Closed-form bounds for 2,6-naphthoquinodimethane in the Hubbard model

The molecule is C₁₂H₁₀, with the SMILES C=C1C=CC2=CC(=C)C=CC2=C1. Its 12 carbons, numbered in that order, have one π orbital each, and the 13 bonds are 1–2–…–8, 9–10–11–12, 2–12, 5–11 and 7–9. The Hamiltonian is H = −t Σ hᵢⱼ + U Σ nᵢ↑nᵢ↓, where hᵢⱼ = Σσ (c†ᵢσ cⱼσ + h.c.) hops along a bond. Here t = 1 and U = 1, so energies are in units of t.

We bracket E₀, the lowest energy of this finite lattice model with 12 π electrons, from the bond graph and its spectrum. Working figures are rounded, while bounds come from interval arithmetic.

Bounds are rounded outwards (lower ones down, upper ones up), and working figures to the nearest. Gaps and percentages come from the printed bounds.

The graph is bipartite, with the six atoms 1, 3, 5, 7, 10 and 12 on one sublattice and six on the other, so by Lieb's theorem the ground state has spin 0. Its adjacency matrix A has no zero eigenvalues, and the eigenvalues are ±x, where y = x² solves y⁶ − 13y⁵ + 60y⁴ − 122y³ + 108y² − 32y + 1 = 0. So x = 2.35805, 1.85232, 1.32857, 1.31089, 0.69979 and 0.18785. Dropping the repulsion gives E₀ ≥ −2Σx ≥ −15.475.

At half filling the repulsion equals 0.5Σ(nᵢ − 1)². Give each atom all of its repulsion and half of each hop. Its d neighbours act as one orbital with hopping √d/2, so that star's lowest energy is 0.25 − √(0.0625 + d). With two of degree 1, six of degree 2 and four of degree 3, E₀ ≥ −2×0.7808 − 6×1.1862 − 4×1.5000 = −14.6788.

Langer and Mattis's bound splits H − 3 by spin, into two copies of Tσ + 0.25Σsᵢ(nᵢσ − ½), where Tσ is one spin's hopping and sᵢ = 2nᵢ,−σ − 1 = ±1 is conserved. With s the diagonal matrix of those signs, each is at least −½tr√(A² + 0.0625 − 0.25(As + sA)). Changing sign on one sublattice reverses only the last term, so by concavity it can be dropped:
E₀ ≥ 3 − tr√(A² + 0.0625) ≈ 3 − 2(2.3713 + 1.8691 + 1.3519 + 1.3345 + 0.7431 + 0.3127) = −12.9652, and the certified bound is E₀ ≥ −12.966.

From above, the free determinant has double occupancy 1/4 on each atom, so E₀ ≤ 3 − 2Σx ≤ −12.474. A self-consistent unrestricted determinant reaches −12.485, with |n↑ − n↓| = 0.41 (1, 8), 0.16 (6, 12), 0.07 (3, 9) and 0.06 (2, 4, 5, 7, 10, 11) on the atoms in brackets.

The free determinant Φ can also be mixed with Σ(nᵢ↑ − ½)(nᵢ↓ − ½)Φ. Φ's bond orders pᵢⱼ = (sign A)ᵢⱼ are 0.721 (1–2), 0.455 (2–3), 0.497 (2–12), 0.805 (3–4), 0.479 (4–5), 0.688 (5–6) and 0.447 (5–11) up to symmetry. Before rounding, they have Σp⁴ = 2.2940 over all pairs and Σp³ = 3.1870 over bonds. By Wick's theorem the new state has norm² v = (12 + 2×2.2940)/16 = 1.0368, and lies (15.4749 + 2×3.1870)/(4v) = 5.2683 above Φ. This two-state mixture has about −12.4749 + 2.63415 − √(2.63415² + v), and gives E₀ ≤ −12.664.

With the two-state mixture, −12.966 ≤ E₀ ≤ −12.664, a gap of 2.4% of that state's binding energy from separate atoms. The ground state is also a trial state at any other U′, with energy E₀ + (U′ − 1)D, where D = Σ⟨nᵢ↑nᵢ↓⟩. Langer and Mattis's bound is −15.475 at U′ = 0 and −11.092 at U′ = 2, so (−11.092 + 12.664)/1 ≤ D ≤ (−12.664 + 15.475)/1. The mean double occupancy D/12 therefore lies between 0.131 and 0.235.